Order of two Bloch levels at Γ in a body-centred tetragonal lattice with space group I4̄2d

A particle in the infinite continuum has H = −∇² + V, with

V = −0.3 C₁ − 0.1 C₂
C₁ = cos x cos z + cos x sin z + cos y cos z − cos y sin z
C₂ = cos(2x + y) cos z − cos(2x − y) sin z + cos(x + 2y) sin z + cos(x − 2y) cos z

The coordinates are the phases bᵢ·r of the conventional cell's reciprocal basis, so ∇² = ∂x² + ∂y² + 0.75∂z², with energies in units of ħ²b₁²/2m. Reciprocal vectors G = (h, j, l) have integer entries with h + j + l even, and |G|² = h² + j² + 0.75l².

At Bloch vector k = (0, 0, 0), sector A is even under (x, y, z) → (−y, −x + π, z + π/2), and odd under (−x, y + π, −z + π/2). Sector B is odd under (−y, −x + π, z + π/2) and (y, −x, −z). Bound their lowest levels, E_A and E_B, and Δ = E_B − E_A.

Bounds are rounded outwards (lower ones down, upper ones up). Percentages and bounds on Δ come from the printed numbers.

Term by term V ≥ −(0.3×4 + 0.1×4) = −1.6, and subdividing the cell proves V ≥ v = −0.801.

Sector A has symmetrized waves of kinetic energy 1.75, 5, 5, …, of which 17 are needed.

function | kinetic energy t | mean square
f₁ = cos x cos z − cos x sin z − cos y cos z − cos y sin z | 1.75 | 1
f₂ = sin x sin y cos 2z | 5 | 1/8
f₃ = cos x cos y sin 2z | 5 | 1/8
f₄ = cos(2x + y) cos z + cos(2x − y) sin z + cos(x + 2y) sin z − cos(x − 2y) cos z | 5.75 | 1
f₅ = cos(2x + y) sin z + cos(2x − y) cos z − cos(x + 2y) cos z + cos(x − 2y) sin z | 5.75 | 1
f₆ = cos 2x cos 2z − cos 2y cos 2z | 7 | 1/2
f₇ = cos x cos 3z + cos x sin 3z − cos y cos 3z + cos y sin 3z | 7.75 | 1
f₈ = sin 2x sin 2y | 8 | 1/4
f₉ = cos 3x cos z − cos 3x sin z − cos 3y cos z − cos 3y sin z | 9.75 | 1
f₁₀ = cos 3x cos y − cos x cos 3y | 10 | 1/2
f₁₁ = cos(2x + y) cos 3z − cos(2x − y) sin 3z − cos(x + 2y) sin 3z − cos(x − 2y) cos 3z | 11.75 | 1
f₁₂ = cos(2x + y) sin 3z − cos(2x − y) cos 3z + cos(x + 2y) cos 3z + cos(x − 2y) sin 3z | 11.75 | 1
f₁₃ = sin 3x sin y cos 2z + sin x sin 3y cos 2z | 13 | 1/4
f₁₄ = cos 3x cos y sin 2z + cos x cos 3y sin 2z | 13 | 1/4
f₁₅ = cos(3x + 2y) sin z − cos(3x − 2y) cos z + cos(2x + 3y) cos z + cos(2x − 3y) sin z | 13.75 | 1
f₁₆ = cos 3x cos 3z + cos 3x sin 3z − cos 3y cos 3z + cos 3y sin 3z | 15.75 | 1
f₁₇ = cos(3x + 2y) sin 3z + cos(3x − 2y) cos 3z − cos(2x + 3y) cos 3z + cos(2x − 3y) sin 3z | 19.75 | 1

C₁f₁ = −2 f₃ + (1/2) f₆
C₂f₁ = −f₂ − f₃ − (1/2) f₆ + f₈ + (1/2) f₁₀ − (1/2) f₁₃ − (1/2) f₁₄
Vf₁ = 0.1 f₂ + 0.7 f₃ − 0.1 f₆ − 0.1 f₈ − 0.05 f₁₀ + 0.05 f₁₃ + 0.05 f₁₄
C₁f₃ = −(1/4) f₁ + (1/8) f₄ + (1/8) f₅ + (1/4) f₇ − (1/8) f₁₁ + (1/8) f₁₂
C₂f₃ = −(1/8) f₁ + (1/8) f₄ + (1/8) f₇ − (1/8) f₉ − (1/8) f₁₁ + (1/8) f₁₅ + (1/8) f₁₆ + (1/8) f₁₇
Vf₃ = 0.0875 f₁ − 0.05 f₄ − 0.0375 f₅ − 0.0875 f₇ + 0.0125 f₉ + 0.05 f₁₁ − 0.0375 f₁₂ − 0.0125 f₁₅ − 0.0125 f₁₆ − 0.0125 f₁₇

So f₁ has energy θ = 1.75, and squared couplings (after normalization) w₂ = 0.1²/8 = 0.00125, w₃ = 0.7²/8 = 0.06125, w₆ = 0.1²/2 = 0.005, w₈ = 0.1²/4 = 0.0025, w₁₀ = 0.05²/2 = 0.00125, w₁₃ = 0.05²/4 = 0.000625 and w₁₄ = 0.05²/4 = 0.000625. Orthogonal to f₁ and f₃, H ≥ t + v ≥ 5 − 0.801 = 4.199. So E = 1.7287 is a lower bound if the Schur complement of H − E on f₁ and f₃ is nonnegative. Each other function lowers that by at most the product of its couplings over t + v − E, which leaves [[a, b], [b, c]], with
a = 0.0213 − 0.00125/2.4703 − 0.005/4.4703 − 0.0025/5.4703 − 0.00125/7.4703 − 0.00125/10.4703 ≥ 0.01893
c = 0.4089125 − (1/256)/3.2203 − (49/6400)/5.2203 − (1/6400)/7.2203 − (1/256)/9.2203 − (1/6400)/11.2203 − (1/6400)/13.2203 − (1/6400)/17.2203 ≥ 0.40575
b = 0.0875
As a > 0 and ac ≥ b², E_A ≥ 1.7287. From above, f₁ + u f₃ has energy (1.75 + 0.175 u + 0.625 u²)/(1 + 0.125 u²), and u = −0.21 gives E_A ≤ 1.7313.

Sector B starts at t = 1.75, 2, 3, …, of which 13 are needed.

function | t | mean square
g₁ = cos x cos z + cos x sin z − cos y cos z + cos y sin z | 1.75 | 1
g₂ = sin x sin y | 2 | 1/4
g₃ = sin 2z | 3 | 1/2
g₄ = cos 2x − cos 2y | 4 | 1
g₅ = cos(2x + y) sin z − cos(2x − y) cos z + cos(x + 2y) cos z + cos(x − 2y) sin z | 5.75 | 1
g₆ = cos 2x sin 2z + cos 2y sin 2z | 7 | 1/2
g₇ = cos x cos 3z − cos x sin 3z − cos y cos 3z − cos y sin 3z | 7.75 | 1
g₈ = sin 3x sin y + sin x sin 3y | 10 | 1/2
g₉ = sin 2x sin 2y cos 2z | 11 | 1/8
g₁₀ = cos 2x cos 2y sin 2z | 11 | 1/8
g₁₁ = cos(2x + y) sin 3z + cos(2x − y) cos 3z − cos(x + 2y) cos 3z + cos(x − 2y) sin 3z | 11.75 | 1
g₁₂ = cos 3x cos y cos 2z − cos x cos 3y cos 2z | 13 | 1/4
g₁₃ = sin 3x sin y sin 2z − sin x sin 3y sin 2z | 13 | 1/4

C₁g₁ = g₃ + (1/2) g₄ + (1/2) g₆
C₂g₁ = −g₂ − (1/2) g₄ + (1/2) g₆ − (1/2) g₈ + g₉ + g₁₀ + (1/2) g₁₂ − (1/2) g₁₃
Vg₁ = 0.1 g₂ − 0.3 g₃ − 0.1 g₄ − 0.2 g₆ + 0.05 g₈ − 0.1 g₉ − 0.1 g₁₀ − 0.05 g₁₂ + 0.05 g₁₃
C₁g₃ = (1/2) g₁ − (1/2) g₇
C₂g₃ = (1/2) g₅ + (1/2) g₁₁
Vg₃ = −0.15 g₁ − 0.05 g₅ + 0.15 g₇ − 0.05 g₁₁

Here θ = 1.75, and w₂ = 0.1²/4 = 0.0025, w₃ = 0.3²/2 = 0.045, w₄ = 0.1² = 0.01, w₆ = 0.2²/2 = 0.02, w₈ = 0.05²/2 = 0.00125, w₉ = 0.1²/8 = 0.00125, w₁₀ = 0.1²/8 = 0.00125, w₁₂ = 0.05²/4 = 0.000625 and w₁₃ = 0.05²/4 = 0.000625. Keeping g₁ and g₃, with E = 1.194 below 2 − 0.801:
a = 0.556 − 0.0025/0.005 − 0.01/2.005 − 0.02/5.005 − 0.00125/8.005 − 0.0025/9.005 − 0.00125/11.005 ≥ 0.0464
c = 0.903 − 0.0025/3.755 − 0.0225/5.755 − 0.0025/9.755 ≥ 0.8981
b = −0.15
As a > 0 and ac ≥ b², E_B ≥ 1.194. From above, g₁ + u g₃ has energy (1.75 − 0.3 u + 1.5 u²)/(1 + 0.5 u²), and u = 0.23 gives E_B ≤ 1.715.

So far −0.5373 ≤ Δ ≤ −0.0137, which already puts B lower. Now let P project on a sector's n functions of least kinetic energy, listed above or not. Ritz's upper bound ignores the rest. Schur's lower bound keeps the couplings to them, but lowers V to −0.801 among them. Aronszajn's lowers W = V + 0.801 ≥ 0 to WP(PWP)⁻¹PW, and also bounds the second level, which Temple's inequality needs.

sector | n | Ritz (upper) | Schur | Aronszajn | Temple | (upper − best lower)/splitting | time
A | 1 | 1.750 | 1.722 | 1.723 | 1.720 | 86% | 4 ms
A | 3 | 1.7309 | 1.7288 | 1.7289 | 1.7274 | 6.4% | 4 ms
A | 7 | 1.72986 | 1.72908 | 1.72909 | 1.72822 | 2.5% | 5 ms
A | 17 | 1.72917102 | 1.72917014 | 1.72917014 | 1.72916671 | 0.0028% | 5 ms
A | 38 | 1.72917020 | 1.72917018 | 1.72917018 | 1.72917009 | 6.4×10⁻⁵% | 8 ms
B | 1 | 1.75 | 1.19 | 1.19 | no bound | 1789% | 4 ms
B | 3 | 1.707 | 1.694 | 1.695 | 1.582 | 38% | 4 ms
B | 7 | 1.69864 | 1.69778 | 1.69779 | 1.67711 | 2.7% | 4 ms
B | 16 | 1.697874 | 1.697862 | 1.697863 | 1.697455 | 0.035% | 5 ms
B | 39 | 1.69786368 | 1.69786366 | 1.69786366 | 1.69786292 | 6.4×10⁻⁵% | 8 ms

Hence −0.03130654 ≤ Δ ≤ −0.03130650, and B is lower. Among all the levels at this k (uncertified), E_A is band 6 and E_B is band 5.

First-order perturbation theory gives Δ = 0, missing the splitting. Second order gives 1.75 − 0.0625/3.25 − 0.005/5.25 − 0.0025/6.25 − 0.00125/8.25 − 0.00125/11.25 ≈ 1.7291542 for A, which is provably too low, by about 0.051% of |Δ|. For B it gives 1.75 − 0.0025/0.25 − 0.045/1.25 − 0.01/2.25 − 0.02/5.25 − 0.00125/8.25 − 0.0025/9.25 − 0.00125/11.25 ≈ 1.6952131, which is provably too low, by about 8.5% of |Δ|.

Against E_A ≈ 1.7291702, at n = 7 the Ritz value, 1.7298564, is 0.0006862 too high and the Schur bound, 1.7290884, is 0.0000818 too low. The omitted part of the state has mean kinetic energy 9.0 and mean potential −0.04 (uncertified), where the bound assumes −0.801. Giving every omitted function the least of their kinetic energies, 8, makes the Schur bound 1.7288984, which multiplies its error by 3.3. Using the floor −1.6 instead makes the Schur bound 1.7289782, which multiplies its error by 2.3.